Weighted clusters for the transverse-field Ising antiferromagnet on a partly diamond-decorated trellis lattice, J = (1, 1, 1, 1), h = 1.2

Spins 1/2 with Pauli matrices X, Y, Z sit on the infinite trellis lattice with each bond of one kind replaced by a bonded pair of sites, each joined to both its ends. Its 2D cell has six sites (A1, A2, B1 to B4), and B1(−1,0) is B1 shifted by (−1,0) cells. Each cell's 13 bonds form four symmetry classes:
class 1, J₁ = 1: A1–B1, A1–B1(−1,0), A1–B2, A1–B2(−1,0), A2–B3, A2–B3(−1,0), A2–B4, A2–B4(−1,0) (making one-dimensional strands)
class 2, J₂ = 1: B1–B2, B3–B4 (making dimers)
class 3, J₃ = 1: A1–A2, A1–A2(1,0) (original bonds, making chains)
class 4, J₄ = 1: A1–A2(0,1) (original bonds, making dimers)
H = Σ J ZᵢZⱼ − h Σ Xᵢ counts each bond once, with h = 1.2. Bound the ground-state energy per site, e.

Bounds are rounded outwards (lower ones down, upper ones up). Gaps and percentages come from the printed numbers.

Let z₁, z₂, z₃, z₄ be the means of ⟨ZZ⟩ over each class and x(A), x(B) those of ⟨X⟩ over each letter's sites. Then e = (4/3)z₁ + (1/3)z₂ + (1/3)z₃ + (1/6)z₄ − 0.4 x(A) − 0.8 x(B). A site's X term anticommutes with its half of its bonds, of norm 3.5 at an A site and 1.5 at a B site. Their squares add, so e ≥ −(1/3)√(1.2² + 3.5²) − (2/3)√(1.2² + 1.5²) ≥ −2.5140.

Any state bounds e from above. These repeat a unit along the given cell vectors, perhaps with commuting or disjoint gates on top, so that interval arithmetic can evaluate them on the infinite lattice.
optimized unit | repeated by | e ≤
six unentangled spins | (1,0) (0,1) | −1.8829
six spins with 13 commuting gates exp(−iθSᶻSᶻ), one a bond, in local axes | (1,0) (0,1) | −1.8943
one 16-site and one 2-site cluster | (3,0) (1,−1) | −1.8938
one 16-site and one 2-site cluster joined by three 4-site gates | (3,0) (1,−1) | −1.8944

For Anderson's cluster bound, spread one cell's total couplings, 8 for z₁, 2 for z₂, 2 for z₃, 1 for z₄, −2.4 for x(A) and −4.8 for x(B), over the matching terms in a cluster, to make an operator W. Averaged over its symmetry copies, ⟨W⟩ = 6e in the ground state, so e ≥ λ/6 for its lowest eigenvalue λ. The weights can be tuned, and other terms added with weights that cancel over equivalent places, since neither changes that average. These are four of 38 clusters tried with tuned weights, each the best trade-off of bound and simplicity in its size range:
I, A1 with two of its seven neighbours and four further sites: A1, A2, A2(1,0), B3, B4, A1(0,−1), A1(1,−1)
II, A1 with two of its seven neighbours and six further sites: A1, A2, A2(1,0), B3, B4, A1(1,0), A1(−1,0), A1(0,−1), A1(1,−1)
III, a hexagon with four of its 26 neighbours: A1, A2, A1(−1,0), A2(−1,1), A1(−1,1), A2(0,1), B1(−1,0), B2(−1,0), B3(−1,1), B4(−1,1)
IV, a hexagon with eight of its 26 neighbours: A1, A2, A1(−1,0), A2(−1,1), A1(−1,1), A2(0,1), B1(−1,0), B2(−1,0), B3(−1,1), B4(−1,1), A1(0,1), A2(1,0), A2(−1,0), A1(−2,1)

The table has certified lower bounds on e, with the number of free weights in brackets. The gap is from a row's best bound to the best trial state's energy, relative to that energy's magnitude, 1.8944.
cluster | sites | bonds by class | equal weights | tuned weights | added pair terms | added three-site terms | gap | seconds
I | 7 | 4+1+2+2 | −1.9375 | −1.8982 (2) | −1.8977 (5) | −1.8977 (12) | 0.17% | 0.5
II | 9 | 4+1+4+2 | −1.9375 | −1.8977 (4) | −1.8966 (15) | −1.8965 (45) | 0.11% | 2
III | 10 | 8+2+4+2 | −1.9029 | −1.8974 (1) | none free | none free | 0.16% | 0.8
IV | 14 | 8+2+8+2 | −1.9433 | −1.8971 (3) | −1.8964 (14) | not run | 0.11% | 25
On IV, tuned weights close 94% of the gap from −1.9433 and added pair terms 1.4%.

Number the sites of I from 1 to 7. Each row's terms share its weight evenly.
for | terms | equal weight | mean in a ground state of that W | tuned weight
z₁ | 2–4, 2–5, 3–4, 3–5 | 8 | −0.692 | 8
z₂ | 4–5 | 2 | 0.435 | 2
z₃ | 1–2, 1–3 | 2 | −0.956 | 2
z₄ | 2–6, 3–7 | 1 | −0.702 | 1
x(A) | 1 | −0.48 | 0.254 | −0.5
x(A) | 2, 3 | −0.96 | 0.158 | −1.7
x(A) | 6, 7 | −0.96 | 0.706 | −0.2
x(B) | 4, 5 | −4.8 | 0.708 | −4.8
Equal weights let x(A) be 0.158 on site 2 but 0.706 on the equivalent site 6. Tuning gives these two terms the weights −0.85 and −0.10, and both means become 0.241 in a mixture of the tuned W's lowest states. With these rounded weights, interval Cholesky factorization proves W ≥ −11.3898, so e ≥ −1.8983. The table's −1.8982 comes from a separate certificate, with the weights tuned to seven decimals.

The best lower bound is the table's entry for IV with added pair terms, whose certificate isn't printed. So −1.8964 ≤ e ≤ −1.8944.

Retuning cluster III, without added terms, at other values of h gives these bounds, beside some of its uncertified means:
h | e ≥ | x(A) | x(B)
0.45 | −1.5684 | 0.07 | 0.40
0.7 | −1.6554 | 0.12 | 0.54
0.95 | −1.7669 | 0.17 | 0.64
1.45 | −2.0437 | 0.31 | 0.77
1.7 | −2.2046 | 0.39 | 0.81
2.2 | −2.5686 | 0.59 | 0.88
Used as a trial state at another h, the original ground state has energy e + (−(1/3)x(A) − (2/3)x(B))(h − 1.2), which can't be below that row's bound. Since e ≤ −1.8944, h = 1.45 gives (1/3)x(A) + (2/3)x(B) ≤ (−2.0437 + 1.8944)/(−0.25) ≤ 0.598 and h = 0.95 gives (1/3)x(A) + (2/3)x(B) ≥ (−1.7669 + 1.8944)/0.25 ≥ 0.510.